Building the Kantorovich potential of three dipoles on 8 sites of a honeycomb lattice

A finite lattice model has three dipoles, at most one per site. Along two unit vectors at 60°, the sites are A (3,0), B (4,0), C (2,1), D (2,2), E (3,2), F (1,3), G (1,4), H (0,5):

   A B
  C
   D E
  F
   G
  H

The dipolar pair energy 216/r³ is rounded to w = 216, 42, 27, 12, 8, 5, 5, 3, 2 at squared distances r² = 1, 3, 4, 7, 9, 12, 13, 19, 21. The mean occupations are ρ = A 0.3, B 0.2, C 0.4, D 0.9, E 0.4, F 0.4, G 0.2, H 0.2. A plan is a mixture of configurations (lists of occupied sites) with these means, and V is the least mean repulsion of any plan. No quantum state with these occupations has less.

The pair energies are
    B   C   D   E   F   G   H
A 216 216  42  27  12   5   3
B      42  27  42   8   5   2
C         216  42  42  12   5
D             216 216  42  12
E                  42  27   8
F                     216  42
G                         216

Given any potential u on the sites, call a configuration's repulsion minus its sum of u its net energy. If c is the lowest of the 56 net energies, averaging gives V ≥ c + Σ u_i ρ_i. Start from the potential of ρ less the one unit of charge nearest the site (its own first), rounded: u = A 51, B 42, C 175, D 266, E 122, F 155, G 48, H 15. The lowest is CEF, with c = 126 − 175 − 122 − 155 = −326, so V ≥ −326 + 456.5 = 130.5.

If every lowest configuration has at most k dipoles in a set S, but ρ(S) > k, raising u on S by δ gains δ(ρ(S) − k), until a fuller configuration ties. Each step scans many sets for an S with a large gain. It lists the configurations that are lowest, then one that ties with them soonest and its present net energy.
1. S = DE has ρ = 1.3 but gets 1 from CEF. DEH has 2 there, at 236 − 266 − 122 − 15 = −167, so δ = 159. Now u = (51, 42, 175, 425, 281, 155, 48, 15), c = −485, V ≥ 178.2.
2. S = DF has ρ = 1.3 but gets 1 from CEF, DEH. DEF has 2 there, at 474 − 425 − 281 − 155 = −387, so δ = 98. Now u = (51, 42, 175, 523, 281, 253, 48, 15), c = −583, V ≥ 207.6.
3. S = CD has ρ = 1.3 but gets 1 from CEF, DEF, DEH. CDE has 2 there, at 474 − 175 − 523 − 281 = −505, so δ = 78. Now u = (51, 42, 253, 601, 281, 253, 48, 15), c = −661, V ≥ 231.
4. S = ACDFGH has ρ = 2.4 but gets 2 from CDE, CEF, DEF, DEH. CDH has 3 there, at 233 − 253 − 601 − 15 = −636, so δ = 25. Now u = (76, 42, 278, 626, 281, 278, 73, 40), c = −711, V ≥ 241.
5. S = B has ρ = 0.2 but gets none from CDE, CDH, CEF, DEF, DEH. BDF has 1 there, at 251 − 42 − 626 − 278 = −695, so δ = 16. Now u = (76, 58, 278, 626, 281, 278, 73, 40), c = −711, V ≥ 244.2.
6. S = ABEG has ρ = 1.1 but gets at most 1 from BDF, CDE, CDH, CEF, DEF, DEH. ADE has 2 there, at 285 − 76 − 626 − 281 = −698, so δ = 13. Now u = (89, 71, 278, 626, 294, 278, 86, 40), c = −724, V ≥ 245.5.
7. S = ABCH has ρ = 1.1 but gets at most 1 from ADE, BDF, CDE, CEF, DEF, DEH. CDH has 2 there, at 233 − 278 − 626 − 40 = −711, so δ = 13. Now u = (102, 84, 291, 626, 294, 278, 86, 53), c = −737, V ≥ 246.8.
8. S = G has ρ = 0.2 but gets none from ADE, BDF, CDE, CDH, CEF, DEH. CDG has 1 there, at 270 − 291 − 626 − 86 = −733, so δ = 4. Now u = (102, 84, 291, 626, 294, 278, 90, 53), c = −737, V ≥ 247.6.
9. S = AFGH has ρ = 1.1 but gets at most 1 from ADE, BDF, CDE, CDG, CDH, CEF, DEH. ADF has 2 there, at 270 − 102 − 626 − 278 = −736, so δ = 1. Now u = (103, 84, 291, 626, 294, 279, 91, 54), c = −738, V ≥ 247.7.

The lowest configurations can now be mixed into ρ, and such a plan attains the bound:
probability | configuration | repulsion | sum of u
0.2 | ADE | 42 + 27 + 216 = 285 | 1023
0.2 | BDF | 27 + 8 + 216 = 251 | 989
0.2 | CDG | 216 + 12 + 42 = 270 | 1008
0.1 | ADF | 42 + 12 + 216 = 270 | 1008
0.1 | CDH | 216 + 5 + 12 = 233 | 971
0.1 | CEF | 42 + 42 + 42 = 126 | 864
0.1 | DEH | 216 + 12 + 8 = 236 | 974
Hence V = 0.2·285 + 0.2·251 + 0.2·270 + 0.1·270 + 0.1·233 + 0.1·126 + 0.1·236 = 247.7, which is 116.78 below the mean field, Σ_{i<j} w_ij ρ_i ρ_j = 364.48. Relative to that 116.78, the gap was 100% initially, 34% after step 2, 3.0% after step 5, 0.77% after step 7 and 0.086% after step 8.